Glauber dynamics of the three-state Potts model on the honeycomb lattice

Every site of the honeycomb lattice (each site has 3 neighbours) has a colour a, b or c. A configuration's weight has a factor 2/5 per bond with equal colours. At rate 1 each site is redrawn given the rest. Bound the generator's least nonzero decay rate Δ, for all large periodic systems whose sides are multiples of 6 cells.

All bounds and ranges are rounded outwards (lower limits down, upper ones up). The percentage width comes from the printed bounds.

Dobrushin's bound. A one-site difference between two coupled copies heals at rate 1. It spreads to a neighbour no faster than its influence, the total variation by which it changes that neighbour's law. So Δ ≥ 1 − Σ influence. Throughout, outside neighbours are treated as independent, even if shared or adjacent, which only adds cases. A site's law, as one neighbour (the partner) changes, with one row for each value of its odds, up to symmetry:
other neighbours | odds a:b:c without the partner | odds if the partner is a, b, c | influence
ab | 2:2:5 | 4:10:25, 10:4:25, 1:1:1 | 4/13
aa | 4:25:25 | 8:125:125, 4:10:25, 4:25:10 | 5/13
Here 1 − (3·5/13) is −2/13, so it fails.

Pairs. Minus the generator is a sum H of projectors hₓ = 1 − (conditional average over site x), which commute unless adjacent, so H² ≥ H + Σ{h,h′} over bonds. Also {h,h′} ≥ −c(h + h′), with c the two sites' maximal correlation given the rest. The largest distinct values:
their odds without each other | joint weights | c²
4:25:25, 4:25:25 | [[32,500,500], [500,1250,3125], [500,3125,1250]] | 25/169
So the largest c equals the largest influence, and this gains nothing on Dobrushin.

The coefficient of h may depend on the other sites, which h leaves alone. An exact check shows {h,h′} + ah + a′h′ ≥ 0 with these a, listed by the site's odds without its partner, for partner a, b, c:
4:25:25 → 0.326, 0.393, 0.393; 25:4:25 → 0.393, 0.326, 0.393; 5:2:2 → 0.326, 0.292, 0.292; 25:25:4 → 0.393, 0.393, 0.326; 2:2:5 → 0.292, 0.292, 0.326; 2:5:2 → 0.292, 0.326, 0.292
Over its bonds, a site's a add up, for example, to 0.393 + 2·0.292 = 0.977 amid aab; 0.393 + 2·0.292 = 0.977 amid aac; 0.393 + 2·0.292 = 0.977 amid abb; 0.326 + 0.326 + 0.326 = 0.978 amid abc; 0.393 + 2·0.292 = 0.977 amid acc; 0.393 + 2·0.292 = 0.977 amid bbc; 2·0.292 + 0.393 = 0.977 amid bcc. The largest possible sum is 0.978, so Δ ≥ 0.022.

Clusters. A semidefinite program shares the products in H² among the bonds and the connected sets of k sites, so that each set's Σb{h,h′} + Σah is ≥ 0 for every boundary. Then Δ ≥ 1 − Σa, summed over the sets that contain a site.
k | shapes | boundary cases | Δ ≥ (each a constant) | Δ ≥ (each a depends on the neighbours) | unknowns in the latter | seconds
2 | 1 | 21 | fails (≈ −0.15) | 0.0242 | 18 | 0.03
3 | 1 | 84 | 0.0196 | 0.114 | 56 | 0.8
Without the positive products of non-neighbours, k = 3 gives 0.0911.

Upper bound. Δ ≤ ⟨H²⟩/⟨H⟩ for any test function. Take Σεₓuₓ, with u = 1, 0, 0 on a, b, c and ε alternating in sign. With dₓ = hₓuₓ, the ratio is 1 + 2Σ_bonds Re(ε*ε′)⟨dd′⟩/Σ_sites |ε|²⟨d²⟩. Each average lies between its extremes over all boundary conditions of a surrounding patch:
patch | ⟨d²⟩ | ⟨dd′⟩ | Δ ≤
6 sites (0.02 s) | 0.131 to 0.223 | 0.025 to 0.0599 | 0.664
10 sites (0.04 s) | 0.146 to 0.204 | 0.0292 to 0.0528 | 0.571
12 sites (0.2 s) | 0.153 to 0.199 | 0.0317 to 0.0484 | 0.523
Per cell, the last is 1 + (−6·0.0317)/(2·0.199). So 0.114 ≤ Δ ≤ 0.523, a width of 78% of the upper bound.